Six strictly correlated electrons in a row of three Gaussian dots

On a continuous line, the density ρ is a sum of normalized peaks, with weights 1 for exp(−0.25x²), 2 for exp(−0.5(x − 4)²) and 3 for exp(−0.25(x − 8)²). Pairs at distance d repel with w = exp(−d/5)/d. V is the least mean repulsion of any plan, a joint distribution of the six positions with density ρ.

Bounds on the repulsion are rounded outwards (lower ones down, upper ones up). Gaps come from the printed numbers.

Let N(x) be the mean number to the left of x. For falling, convex w, Seidl's plan is optimal (Colombo, De Pascale and Di Marino): draw t uniformly from (0, 1), and put the electrons where N(x) = t, t + 1, t + 2, t + 3, t + 4 and t + 5. It keeps the count in every interval as steady as whole numbers allow. Here the electrons' territories meet at x = 2.15, 3.99, 5.54, 7.39 and 8.61.

To bound its energy, cut t into K equal slices. Since w is convex, a pair's mean repulsion in a slice is at least w at its mean distance (Jensen), and at most the chord of w there, drawn across all distances that the positions' ranges allow (w at the least, if they are unbounded). For K = 5, with the chords from unrounded positions:
t | ranges of the positions | mean positions | repulsion ≥ | ≤
0 to 0.2 | −∞ to −1.19, 2.15 to 2.78, 3.99 to 4.24, 5.54 to 6.02, 7.39 to 7.64, 8.61 to 8.88 | −1.98, 2.50, 4.12, 5.78, 7.52, 8.74 | 2.81 | 3.08
0.2 to 0.4 | −1.19 to −0.36, 2.78 to 3.18, 4.24 to 4.50, 6.02 to 6.46, 7.64 to 7.88, 8.88 to 9.19 | −0.75, 2.99, 4.37, 6.25, 7.76, 9.03 | 3.01 | 3.18
0.4 to 0.6 | −0.36 to 0.36, 3.18 to 3.48, 4.50 to 4.78, 6.46 to 6.82, 7.88 to 8.12, 9.19 to 9.57 | 0.000, 3.335, 4.637, 6.644, 8.000, 9.372 | 3.09 | 3.26
0.6 to 0.8 | 0.36 to 1.17, 3.48 to 3.75, 4.78 to 5.12, 6.82 to 7.12, 8.12 to 8.36, 9.57 to 10.12 | 0.745, 3.617, 4.946, 6.973, 8.238, 9.824 | 3.08 | 3.26
0.8 to 1 | 1.17 to 2.15, 3.75 to 3.99, 5.12 to 5.54, 7.12 to 7.39, 8.36 to 8.61, 10.12 to ∞ | 1.66, 3.87, 5.32, 7.26, 8.48, 10.74 | 2.97 | 3.44

Averaging over the slices, with the last upper bound standing for V in gap/V:
K | V ≥ | V ≤ | gap/V | time
1 | 2.91 | no bound | – | 0.02 s
2 | 2.96 | 4.69 | 58% | 0.03 s
5 | 2.992 | 3.244 | 8.4% | 0.05 s
20 | 3.0059 | 3.0244 | 0.62% | 0.2 s
100 | 3.00683 | 3.00810 | 0.042% | 0.9 s
500 | 3.006914 | 3.007033 | 0.0040% | 4 s

The dual certificate is the Kantorovich potential u, whose slope at x is the leftward force from the other electrons when one is at x. With u(−∞) = 0, uncertified and from unrounded positions:
x | ρ | N(x) | the others | u′ | u
−3 | 0.030 | 0.017 | 2.2, 4.0, 5.6, 7.4, 8.6 | 0.05 | 0.15
−2 | 0.10 | 0.079 | 2.4, 4.1, 5.7, 7.5, 8.7 | 0.07 | 0.21
−1 | 0.22 | 0.240 | 2.9, 4.3, 6.1, 7.7, 8.9 | 0.10 | 0.30
0 | 0.28 | 0.500 | 3.3, 4.6, 6.6, 8.0, 9.4 | 0.14 | 0.42
1 | 0.23 | 0.763 | 3.7, 5.1, 7.1, 8.3, 10.0 | 0.21 | 0.58
2 | 0.21 | 0.967 | 4.0, 5.5, 7.3, 8.6, 11.2 | 0.36 | 0.86
3 | 0.52 | 1.301 | −0.7, 4.4, 6.3, 7.8, 9.0 | 0.59 | 1.32
4 | 0.82 | 2.005 | −3.7, 2.2, 5.6, 7.4, 8.6 | 0.22 | 1.87
5 | 0.57 | 2.733 | 0.9, 3.7, 7.0, 8.3, 9.9 | −0.25 | 1.70
6 | 0.42 | 3.190 | −1.2, 2.8, 4.2, 7.6, 8.9 | 0.07 | 1.60
7 | 0.67 | 3.717 | 0.8, 3.6, 5.0, 8.3, 9.9 | 0.40 | 1.86
8 | 0.85 | 4.500 | 0.0, 3.3, 4.6, 6.6, 9.4 | −0.13 | 2.08
9 | 0.66 | 5.281 | −0.8, 3.0, 4.3, 6.2, 7.7 | −0.78 | 1.51
10 | 0.31 | 5.764 | 1.0, 3.7, 5.1, 7.1, 8.3 | −0.49 | 0.86
11 | 0.089 | 5.949 | 1.9, 3.9, 5.4, 7.3, 8.5 | −0.25 | 0.50

Moving the peaks, with their shapes fixed (K = 200):
centres | V ≥ | V ≤
0, 2, 4 | 5.97985 | 5.98053
0, 3, 6 | 4.04646 | 4.04699
0, 6, 12 | 2.18968 | 2.19008
0, 8, 16 | 1.91897 | 1.91945